Ground-state bootstrap of an anharmonic well in a magnetic field

A spinless particle of unit mass and charge moves in ℝ², with ħ = 1, in a uniform field B = 4 across the plane. H = ½(p − A)² + V, with A = ½B(−y, x) and
  V = 0.5(x² − 1)² + 3(y − x²/4)².
Bound the ground energy E₀ on both sides.

Bounds, including those on trial energies, are rounded outwards (lower ones down, upper ones up). Widths, growth factors and percentages come from the printed numbers, and keep two significant digits.

Expanded,
  H = 0.5p_x² + 0.5p_y² − 2xp_y + 2yp_x + 0.6875x⁴ − 1.5x²y + x² + 5y² + 0.5.
Means are averaged over the symmetry x → −x with complex conjugation. The equations of motion are
  i[H, x] = p_x + 2y
  i[H, y] = p_y − 2x
  i[H, p_x] = 2p_y − 2.75x³ + 3xy − 2x
  i[H, p_y] = −2p_x + 1.5x² − 10y
and stationarity gives
  O = x: ⟨p_x⟩ + 2⟨y⟩ = 0
  O = p_y: −2⟨p_x⟩ + 1.5⟨x²⟩ − 10⟨y⟩ = 0
  O = xy: ⟨xp_y⟩ + ⟨yp_x⟩ − 2⟨x²⟩ + 2⟨y²⟩ = 0
  O = xp_x: ⟨p_x²⟩ + 2⟨xp_y⟩ + 2⟨yp_x⟩ − 2.75⟨x⁴⟩ + 3⟨x²y⟩ − 2⟨x²⟩ = 0
  O = yp_y: ⟨p_y²⟩ − 2⟨xp_y⟩ − 2⟨yp_x⟩ + 1.5⟨x²y⟩ − 10⟨y²⟩ = 0
No operator lowers the ground energy, so ⟨O†[H, O]⟩ ≥ 0:
  O = x − iy: −⟨xp_y⟩ + ⟨yp_x⟩ + 2⟨x²⟩ + 2⟨y²⟩ + 1 ≥ 0
  O = p_x + ip_y: −2⟨p_x²⟩ − 2⟨p_y²⟩ + 2.75⟨x³p_y⟩ + 1.5⟨x²p_x⟩ − 3⟨xyp_y⟩ + 2⟨xp_y⟩ − 10⟨yp_x⟩ + 4.125⟨x²⟩ − 1.5⟨y⟩ + 6 ≥ 0
  O = p_x − ip_y: 2⟨p_x²⟩ + 2⟨p_y²⟩ − 2.75⟨x³p_y⟩ − 1.5⟨x²p_x⟩ + 3⟨xyp_y⟩ − 2⟨xp_y⟩ + 10⟨yp_x⟩ + 4.125⟨x²⟩ − 1.5⟨y⟩ + 6 ≥ 0
  O = p_x − ix: −⟨p_x²⟩ + 2⟨xp_y⟩ − 2⟨yp_x⟩ − 2.75⟨x⁴⟩ + 3⟨x²y⟩ + 2.125⟨x²⟩ − 1.5⟨y⟩ + 1.5 ≥ 0
  O = p_y − iy: −⟨p_y²⟩ + 2⟨xp_y⟩ − 2⟨yp_x⟩ + 1.5⟨x²y⟩ − 10⟨y²⟩ + 5.5 ≥ 0
Products of x and p are Weyl-ordered.

The lowest Landau level and V ≥ 0 give E₀ ≥ 2. With mixed moments, H equals 2.34 + v†Gv, where the positive pivots of G's Gaussian elimination show that it is a sum of squares:
  v = (ip_y, p_x, y, x², ix, 1), G = [0.5, 0.413, 1.51, −0.172, −1, 0; 0.413, 0.5, 1, 0, −0.902, 0; 1.51, 1, 5, −0.75, −2.91, 0; −0.172, 0, −0.75, 0.6875, 0.275, −0.521; −1, −0.902, −2.91, 0.275, 2.042, 0; 0, 0, 0, −0.521, 0, 0.572], pivots ≈ 0.50, 0.16, 0.055, 0.50, 0.0044, 0.027
So E₀ ≥ 2.34.

By themselves, squares O†O with O above weight 2 add nothing, since their leading terms can't cancel. They count in the rows that impose both ⟨O†O⟩ ≥ 0 and ⟨O†[H, O]⟩ ≥ 0. The weights are 1 for x and 2 for y and each momentum. The table has the least and greatest ⟨H⟩ that the constraints allow, for all O up to a weight, from exactly checked semidefinite duals. The width between them is relative to E₀ − min V ≈ 2.77.

constraints | free moments | lower | upper | width | seconds
squares only | 11 | 2.38 | none | — | 0.01
both, weight 2 | 5 | 2.38 | 2.91 | 0.19 | 0.03
both, weight 3 | 11 | 2.752 | 2.868 | 0.042 | 0.04
both, weight 4 | 19 | 2.77461 | 2.7831 | 0.0031 | 0.09
both, weight 5 | 34 | 2.7748377 | 2.77507 | 8.4×10⁻⁵ | 0.3
both, weight 6 | 46 | 2.77484771 | 2.77484775 | 1.4×10⁻⁸ | 2

A trial state with 46 oscillator states a mode gives E₀ ≤ 2.77484774. With constraints left out at weight 4, each bound's distance from the opposite end of the best interval, [2.77484771, 2.77484774], grows by the factor in brackets:

restriction | lower | upper
momenta appear in no product | 2.703 (×300) | 2.91 (×16)
no product of two momenta | 2.7704 (×19) | 2.819 (×5.4)
no O above weight 2 mixes variables | 2.750 (×100) | 2.840 (×7.9)
⟨O†[H, O]⟩ ≥ 0 only to weight 3, stationarity kept | 2.752 (×96) | 2.865 (×11)
⟨O†O⟩ only to weight 3 | 2.7695 (×22) | 2.816 (×5.0)

With ⟨H⟩ at most the trial state's energy, the constraints bound other means, beside uncertified values.

mean of | certified at weight 4 | an optimum with squares only
L = xp_y − yp_x | [0.538, 0.552] | 1.61
x² + y² | [0.6575, 0.6636] | 1.22
y | [0.1263, 0.1277] | 0.26
x² − y² | [0.3531, 0.3581] | 0.85
(x² + y²)² | [0.873, 0.885] | not fixed

The trial states (x + iy)ᵐ exp(−(x² + y²)/4v) have energies
  m = 0: 0.25/v + 0.5 + 6v + 2.0625v² ≤ 3.031 at v = 0.19
  m = 1: 0.5/v − 1.5 + 12v + 6.1875v² ≤ 3.635 at v = 0.19
At B = 0, weight 4 and a trial state put the ground energy in [1.836846, 1.836898], so the diamagnetic shift is in [0.9379497, 0.9380018]. Keeping the zero-field state adds B²⟨x² + y²⟩/8 ≈ 1.611, which is 72% above the shift's upper bound. In other fields, at weight 4:

B | E₀ | ⟨xp_y − yp_x⟩
2 | [2.11093, 2.11163] | [0.2298, 0.2318]
6 | [3.609, 3.636] | [0.93, 1.31]
8 | [4.511, 4.539] | [1.44, 2.32]